The magnetization curve of the spin-½ Heisenberg chain of linked tetrahedra

Each cell n ∈ ℤ has spins aₙ, bₙ, cₙ and dₙ of length ½ (ħ = 1), and

H = H₀ − h Sᶻ_total, with H₀ = Σₙ [aₙ·bₙ + aₙ·cₙ + aₙ·dₙ + bₙ·cₙ + bₙ·dₙ + cₙ·dₙ − 0.25 dₙ·aₙ₊₁].

Bound M, the ground state's Sᶻ per cell, for h ≥ 0.

Bounds on energies, M and h are rounded outwards (lower ones down, upper ones up).

Let e(h) be the ground-state energy per cell. At h = 2, the translates of

K = a₁·b₁ + a₁·c₁ + a₁·d₁ + b₁·c₁ + b₁·d₁ + c₁·d₁ − 0.25 d₁·a₂ − 2 aᶻ₁ − 2 bᶻ₁ − 2 cᶻ₁ − 2 dᶻ₁

add up to H. The lowest sectors of K begin at −1.506 for total Sᶻ = −½ (10 states), −2.534 for ½ (10), −2.5625 for 3/2 (5) and −2.5625 for 5/2 (1). So e(2) ≥ −2.5625.

Below, L ≤ e comes in the same way from clusters of up to ten spins, with the best added operator that cancels between translates. A matrix-product state with ⟨H₀⟩ ≤ ε and magnetization m (both rounded safely) gives e ≤ U = ε − hm, rounded up. Reversing all spins shows that M ≥ 0 for h > 0. A ground state at h is a trial state at h′, so (h′ − h)M ≤ U(h) − L(h′), and the best h′ on each side gives the last column. A cluster certificate proves M = 2 for h > 2.001.

h | ε | m | U | L | proved M
0 | −1.50551 | 0 | −1.50551 | −1.50561 | within ±0.00022
0.2 | −1.50551 | 0 | −1.50551 | −1.50562 | 0 to 0.00032
0.4 | −1.50551 | 0 | −1.50551 | −1.50562 | 0 to 0.00048
0.6 | −1.50551 | 0 | −1.50551 | −1.50564 | 0 to 0.00095
0.8 | −1.50551 | 0 | −1.50551 | −1.5057 | 0 to 0.29
1 | −0.56249 | 1 | −1.56249 | −1.56251 | 0.28 to 1.01
1.2 | −0.56249 | 1 | −1.76249 | −1.76251 | 0.99990 to 1.00002
1.4 | −0.56249 | 1 | −1.96249 | −1.96251 | 0.99995 to 1.00002
1.6 | −0.56249 | 1 | −2.16249 | −2.16251 | 0.99996 to 1.00003
1.8 | −0.56249 | 1 | −2.36249 | −2.36251 | 0.99997 to 1.00005
2 | −0.56249 | 1 | −2.56249 | −2.5625 | 0.99 to 2
2.2 | 1.4375 | 2 | −2.9625 | −2.9625 | 2

The trial energy −1.50551 exceeds L(0.8) by at most 0.00019, so M ≤ 0.00019/(0.8 − h) below 0.8. For 0 < h ≤ 0.6, this keeps M within 0 to 0.00095. The trial state at h = 0 has, averaged over n, ⟨aₙ·bₙ⟩ = −0.076, ⟨aₙ·cₙ⟩ = 0.069, ⟨aₙ·dₙ⟩ = −0.738, ⟨bₙ·cₙ⟩ = −0.743, ⟨bₙ·dₙ⟩ = 0.069, ⟨cₙ·dₙ⟩ = −0.076 and ⟨dₙ·aₙ₊₁⟩ = 0.043.

The trial energy −0.56249 − h exceeds L(1) by at most 0.00002 and L(2) by at most 0.00001, so 1 − 0.00002/(h − 1) ≤ M ≤ 1 + 0.00001/(2 − h) in between. For 1.25 ≤ h ≤ 1.75, this keeps M within 0.99992 to 1.00004, where 1 is 1/2 of saturation. The trial state at h = 1 has, averaged over n, ⟨aᶻₙ⟩ = 0.500, ⟨bᶻₙ⟩ = 0.000, ⟨cᶻₙ⟩ = 0.000, ⟨dᶻₙ⟩ = 0.500, ⟨aₙ·bₙ⟩ = 0.000, ⟨aₙ·cₙ⟩ = 0.000, ⟨aₙ·dₙ⟩ = 0.250, ⟨bₙ·cₙ⟩ = −0.750, ⟨bₙ·dₙ⟩ = 0.000, ⟨cₙ·dₙ⟩ = 0.000 and ⟨dₙ·aₙ₊₁⟩ = 0.250.

At h = 1.6, the rows 1 and 2 give (−1.56251 + 2.16249)/0.6 ≤ M ≤ (−2.16249 + 2.5625)/0.4.

The rounded table can't prove an exactly flat plateau, but it limits how wide one can be. A state of magnetization M has ⟨H₀⟩ ≥ L + hM for every row of the first table. To be a ground state it must lie at or below every trial energy, which is possible only between the fields listed here for chosen values of M.

M | ⟨H₀⟩ ≥ | lowest h | highest h
0 | −1.50561 | 0 | (−0.56249 + 1.50561)/1 ≤ 0.95
1 | −0.5625 | (−0.5625 + 1.50551)/1 ≥ 0.94 | (1.4375 + 0.5625)/(2 − 1) ≤ 2.00